Two unequal rooms joined by two doors

The hard box 0 < x < 9, 0 < y < 4 has a thin hard wall at x = 7, open for 0 < y < 1 and 2 < y < 3. Bound the lowest levels of the continuum −∇².

Bounds, including those on the lowest level's shift, are rounded outwards (lower ones down, upper ones up). Gaps, percentages and the shift come from the printed numbers.

Without the wall, the first levels are 97π²/1296 = 0.7387 and 145π²/1296 = 1.104. With the doors shut, the first is 65π²/784 = 0.8182708. At energy E, the mode sin qy with q = mπ/4 has κ = √(q² − E), and with unit value at the wall and zero at both ends, its slope drops there by D = κ(coth 7κ + coth 2κ).

Weinstein's method lowers the levels by relaxing ψ = 0 on the wall to the single condition ∫gψ dy = 0. Take g = 7 on (1, 1.25), 6 on (1.25, 1.75), 12 on (1.75, 2), 10 on (3, 3.25) and 2 on (3.25, 4), so that G = ∫g sin qy dy = [7 cos(q) − cos(5q/4) + 6 cos(7q/4) − 12 cos(2q) + 10 cos(3q) − 8 cos(13q/4) − 2 cos(4q)]/q. At E = 0.811:

m | κ | D | G | G²/D ≤
1 | 0.440624i | −7.328 | 9.098 | −11.29
2 | 1.287 | 2.589 | 1.132 | 0.50
3 | 2.177 | 4.355 | 0.088 | 0.01
4 | 3.00975 | 6.0195 | −6.4914 | 7.01
5 | 3.8223 | 7.645 | 0.272 | 0.01
6 | 4.6255 | 9.251 | 3.007 | 0.98
7 | 5.424 | 10.85 | −2.052 | 0.39
8 | 6.218 | 12.44 | 0.477 | 0.02
9 | 7.011 | 14.02 | 1.562 | 0.18
10 | 7.802 | 15.60 | 0.742 | 0.04

The later terms add at most 1.72, for a total of at most −0.43. A negative total means that the constraint removes the one level below E, so λ₁ ≥ 0.811. From above, let ψ solve −∇²ψ = Eψ in each room. Across the doors it is piecewise linear, with 0 at the ends and 1 at 0.5 and 3 at 2.5. Its transform is F = [4 sin(q/2) − 2 sin(q) − 6 sin(2q) + 12 sin(5q/2) − 6 sin(3q)]/q². At E = 0.814:

m | κ | D | F | F²D ≤
1 | 0.4440155i | −12.894 | 1.5570 | −31.25
2 | 1.286 | 2.587 | −0.671 | 1.17
3 | 2.1766 | 4.354 | −0.100 | 0.05
4 | 3.0093 | 6.019 | 1.621 | 15.82
5 | 3.822 | 7.644 | −0.080 | 0.05
6 | 4.625 | 9.250 | −0.4349 | 1.75
7 | 5.423 | 10.85 | 0.803 | 7.00
9 | 7.011 | 14.02 | −0.4858 | 3.31
10 | 7.802 | 15.60 | 0.157 | 0.39
11 | 8.592 | 17.18 | 0.017 | 0.01

The modes that the table skips have F = 0. The later terms add at most 1.45, for a total of at most −0.25. This has the sign of ∫|∇ψ|² − Eψ², so λ₁ ≤ 0.814. With several functions of each kind the sums become matrices, whose negative eigenvalues count the levels. The first row below starts afresh, with a constant g on each piece of wall and a single hat function in each door, and later rows subdivide these, most finely near the wall's tips.

functions g, ψ | λ₁ | λ₂ | λ₃ | λ₄ | λ₁'s gap/shift | time
2, 2 | 0.8093 to 0.8140 | 1.381 to 1.405 | 2.27 to 2.38 | 2.644 to 2.664 | 76% | 0.1 s
7, 5 | 0.8113 to 0.8130 | 1.392 to 1.400 | 2.327 to 2.358 | 2.659 to 2.663 | 27% | 0.1 s
14, 12 | 0.81187 to 0.81228 | 1.394 to 1.397 | 2.338 to 2.347 | 2.660 to 2.662 | 6.6% | 0.2 s
31, 29 | 0.812049 to 0.812081 | 1.395 to 1.396 | 2.342 to 2.343 | 2.661 to 2.662 | 0.52% | 0.3 s

The shift of λ₁ from the shut room is 0.006189 to 0.006222, and the table divides by the first. That is 7.8% of what removing the wall would give, with 50% of it open.